Weighted cluster bounds for the t–J model on the dimerized zigzag ladder at n = 2/3

Spin-½ electrons move on an infinite one-dimensional lattice with sites A and B in each cell, and the operators c are projected so that no site is doubly occupied. Each cell's bonds, with the far end's cell offset in brackets, are of three types:
  α (strong): A–B, with t = 1, J = 1
  β (weak): B–A(1), with t = 0.3, J = 0.09
  γ (second neighbours): A–A(1), B–B(1), with t = 0.25, J = 0.06
Each site has four bonds.

  H = Σ_bonds [−t T_ij + J(S_i·S_j − (1/4) n_i n_j)],

with T_ij = Σ_σ (c†_iσ c_jσ + h.c.), n_i = n_i↑ + n_i↓ and S_i the spin at i. There are n = 2/3 electrons per site, or 4/3 per cell, and e is the ground-state energy per site. How well do clusters of 2 to 10 sites bound e from below?

Bounds are rounded outwards (lower ones down, upper ones up). Unless stated otherwise, gaps and percentages come from the printed numbers.

Single bonds. Sharing each site's terms equally among its bonds writes H − μ Σ n_i, with μ = 0.6, as a sum of two-site operators h.
  α, 1 per cell: h = −T_12 + S_1·S_2 − 0.25 n_1 n_2 − 0.15(n_1 + n_2). With N = 0 to 2 electrons the lowest levels are 0, −1.15 and −1.3.
  β, 1 per cell: h = −0.3 T_12 + 0.09 S_1·S_2 − 0.0225 n_1 n_2 − 0.15(n_1 + n_2). The levels are 0, −0.45 and −0.39.
  γ, 2 per cell: h = −0.25 T_12 + 0.06 S_1·S_2 − 0.015 n_1 n_2 − 0.15(n_1 + n_2). The levels are 0, −0.4 and −0.36.
A cell has ⟨Σ n_i⟩ = 4/3, so e ≥ [−1.3 − 0.45 + 2 × (−0.4) + 0.6 × 4/3]/2 = −0.8750.

Upper bounds come from trial states. Uncorrelated sites, filled at random, have energy −121/1800. A Fermi sea with one fixed spin direction on each site in a tripled cell (hardly any net spin, densities that differ by up to 0.49 on equivalent sites) gives e ≤ −0.44062. Matrix-product states of bond dimension 16, 40 and 100 give e ≤ −0.62214, −0.62398 and −0.62433. A gap is the distance from a lower bound to −0.62433, relative to the energy −121/1800 + 0.62433 ≈ 0.55711 gained over the uncorrelated sites.

Anderson's clusters. Averaging a ground state over the lattice's symmetries keeps its energy and gives equivalent terms equal means. All sites are equivalent. So if a cluster operator h has the same total coefficient, for each type of term, as one cell of H − μ Σ n_i, then 2e − (4/3)μ = ⟨h⟩, which is at least the lowest level λ of h over all sectors of particle number and Sᶻ. Each bound has its own best μ, and a cluster's means refer to a mixture of the lowest states of h with the right density. The table gives the lower bound on e when each total is shared equally, and when the shares are optimized. Sites are named by position, so B1 is site B of cell 1.
row | sites | shape | bonds | largest sector | equal weights | optimized | gap | seconds
(a) | A0 B0 A1 | triangle | 1α 1β 1γ | 6 | −0.81173 | −0.80167 | 32% | <0.1
(b) | A0 B0 A1 B1 | two triangles | 2α 1β 2γ | 12 | −0.66259 | −0.66075 | 6.5% | <0.1
(c) | A0 B0 A1 B1 A2 | three triangles | 2α 2β 3γ | 30 | −0.66959 | −0.65428 | 5.4% | 0.2
(d) | A0 B0 A1 B1 A2 B2 | four triangles | 3α 2β 4γ | 90 | −0.66540 | −0.65419 | 5.4% | 0.3
(e) | A0 B0 A1 B1 A2 B2 A3 | five triangles | 3α 3β 5γ | 210 | −0.65568 | −0.64335 | 3.4% | 1
(f) | A0 B0 A1 B1 A2 B2 A3 B3 | six triangles | 4α 3β 6γ | 560 | −0.64175 | −0.63572 | 2.0% | 0.9
(g) | A0 B0 A1 B1 A2 B2 A3 B3 A4 | seven triangles | 4α 4β 7γ | 1680 | −0.65531 | −0.63540 | 2.0% | 8
(h) | A0 B0 A1 B1 A2 B2 A3 B3 A4 B4 | eight triangles | 5α 4β 8γ | 4200 | −0.63812 | −0.63173 | 1.3% | 9
With equal weights (c), (d) and (g) each lose to some smaller cluster. Optimized, (f) with 8 sites beats every equal-weight row.

Number the sites as listed, from 1. Row (a) has bonds α 12, β 23, γ 13. Its optimized weights, at μ = 0, round to
  h = −T_12 − 0.3 T_23 − 0.5 T_13 + S_1·S_2 + 0.09 S_2·S_3 + 0.12 S_1·S_3 − 0.25 n_1 n_2 − 0.0225 n_2 n_3 − 0.03 n_1 n_3 + 0.01 n_1 + 0.19 n_2 − 0.2 n_3.
With 0, 1, 2, … electrons the lowest levels are about 0.00, −1.22, −1.603, −1.05. The proved minimum gives e ≥ −1.60335/2 ≥ −0.80168. A separate certificate, not shown, has less rounded coefficients, and its own minimum over all particle numbers gives −0.80167.

Row (c) has bonds α 12 34, β 23 45, γ 13 24 35. Its optimized weights, at μ = 0.2, round to
  h = −0.18 T_12 − 0.82 T_34 − 0.32 T_23 + 0.02 T_45 − 0.31 T_13 − 0.05 T_24 − 0.14 T_35 − 0.03 S_1·S_2 + 1.03 S_3·S_4 + 0.14 S_2·S_3 − 0.05 S_4·S_5 + 0.12 S_1·S_3 − 0.08 S_2·S_4 + 0.08 S_3·S_5 + 0.08 n_1 n_2 − 0.33 n_3 n_4 − 0.01 n_2 n_3 − 0.0125 n_4 n_5 − 0.03 n_1 n_3 + 0.03 n_2 n_4 − 0.03 n_3 n_5 − 0.31 n_1 − 0.42 n_2 + 0.13 n_3 + 0.19 n_4 + 0.01 n_5.
The levels are about 0.00, −0.98, −1.542, −1.577, −1.574, −1.51. The proved minimum gives e ≥ [−1.57654 + 0.2 × 4/3]/2 ≥ −0.65494. A separate certificate with less rounded coefficients gives −0.65428.

Row (d) has bonds α 12 34 56, β 23 45, γ 13 24 35 46. Its optimized weights, at μ = −0.02, round to
  h = −0.17(T_12 + T_56)/2 − 0.83 T_34 − 0.3(T_23 + T_45)/2 − 0.33(T_13 + T_46)/2 − 0.17(T_24 + T_35)/2 − 0.14(S_1·S_2 + S_5·S_6)/2 + 1.14 S_3·S_4 + 0.09(S_2·S_3 + S_4·S_5)/2 + 0.12(S_1·S_3 + S_4·S_6)/2 + 0.02(n_1 n_2 + n_5 n_6)/2 − 0.27 n_3 n_4 − 0.0225(n_2 n_3 + n_4 n_5)/2 − 0.05(n_1 n_3 + n_4 n_6)/2 + 0.02(n_2 n_4 + n_3 n_5)/2 − 0.16(n_1 + n_6)/2 − 0.29(n_2 + n_5)/2 + 0.49(n_3 + n_4)/2.
The levels are about 0.00, −0.74, −1.13, −1.275, −1.282, −1.278, −1.16. The proved minimum gives e ≥ [−1.28171 − 0.02 × 4/3]/2 ≥ −0.65419.

Row (f) has bonds α 12 34 56 78, β 23 45 67, γ 13 24 35 46 57 68. In its certificate, at μ = 0.11, h is the sum over rows of the coefficient times the average of the operators.
operators | equal share | mean at equal shares (uncertified) | optimized coefficient, rounded
T_ij on α bonds, total −1:
  T_12, T_78 | 1/2 | 0.53 | −0.14
  T_34, T_56 | 1/2 | 0.58 | −0.86
T_ij on β bonds, total −0.3:
  T_23, T_67 | 2/3 | 0.44 | −0.16
  T_45 | 1/3 | 0.48 | −0.14
T_ij on γ bonds, total −0.5:
  T_13, T_68 | 1/3 | 0.40 | −0.17
  T_24, T_57 | 1/3 | 0.32 | −0.12
  T_35, T_46 | 1/3 | 0.39 | −0.21
S_i·S_j on α bonds, total 1:
  S_1·S_2, S_7·S_8 | 1/2 | −0.33 | 0.05
  S_3·S_4, S_5·S_6 | 1/2 | −0.23 | 0.95
n_i n_j on α bonds, total −0.25:
  n_1 n_2, n_7 n_8 | 1/2 | 0.44 | 0
  n_3 n_4, n_5 n_6 | 1/2 | 0.33 | −0.25
S_i·S_j on β bonds, total 0.09:
  S_2·S_3, S_6·S_7 | 2/3 | −0.11 | 0.05
  S_4·S_5 | 1/3 | −0.12 | 0.04
n_i n_j on β bonds, total −0.0225:
  n_2 n_3, n_6 n_7 | 2/3 | 0.39 | −0.01
  n_4 n_5 | 1/3 | 0.34 | −0.0125
S_i·S_j on γ bonds, total 0.12:
  S_1·S_3, S_6·S_8 | 1/3 | −0.06 | 0.08
  S_2·S_4, S_5·S_7 | 1/3 | −0.03 | 0.01
  S_3·S_5, S_4·S_6 | 1/3 | −0.04 | 0.03
n_i n_j on γ bonds, total −0.03:
  n_1 n_3, n_6 n_8 | 1/3 | 0.41 | −0.02
  n_2 n_4, n_5 n_7 | 1/3 | 0.40 | 0
  n_3 n_5, n_4 n_6 | 1/3 | 0.35 | −0.01
n_i, total −0.22:
  n_1, n_8 | 1/4 | 0.73 | −0.09
  n_2, n_7 | 1/4 | 0.69 | −0.16
  n_3, n_6 | 1/4 | 0.62 | 0.03
  n_4, n_5 | 1/4 | 0.63 | 0
The levels are about 0.00, −0.63, −1.06, −1.25, −1.395, −1.419, −1.417, −1.35, −1.27. The proved minimum gives e ≥ [−1.41886 + 0.11 × 4/3]/2 ≥ −0.63610. A separate certificate with less rounded coefficients gives −0.63572. Equal weights let ⟨n_1⟩ exceed ⟨n_3⟩ by 0.11, and the optimum brings both to about 0.67.

Reweighting (f) gains 0.00603, or 35% of its gap at equal weights. By the unrounded bounds of separate runs, reweighting only S_i·S_j gives 42% of that gain, only n_i gives 35%, only n_i n_j gives 25% and only T_ij gives 16%. Reweighting all but S_i·S_j gives 90%, all but n_i gives 99%, all but n_i n_j gives 99% and all but T_ij gives 90%.

The gap 0.01139 of (f) splits among the terms of H by the difference of their uncertified means:
term | coefficient per site | mean in the bound | in the best trial state | part of the gap
T_ij on β bonds | −0.15 | 0.4200 | 0.3909 | 0.0044
T_ij on γ bonds | −0.25 | 0.3507 | 0.3220 | 0.0072
S_i·S_j on α bonds | 0.5 | −0.2737 | −0.2751 | −0.0007
S_i·S_j on β bonds | 0.045 | −0.1061 | −0.0930 | 0.0006
S_i·S_j on γ bonds | 0.06 | −0.0401 | −0.0360 | 0.0002
Four smaller terms, not listed, make up −0.0003.

Result: −0.63173 ≤ e ≤ −0.62433, a gap of 1.3%. The lower bound comes from row (h), by a separate certificate that is not shown. The best mean-field energy found, −0.44062, is too high by 0.18371 to 0.19111.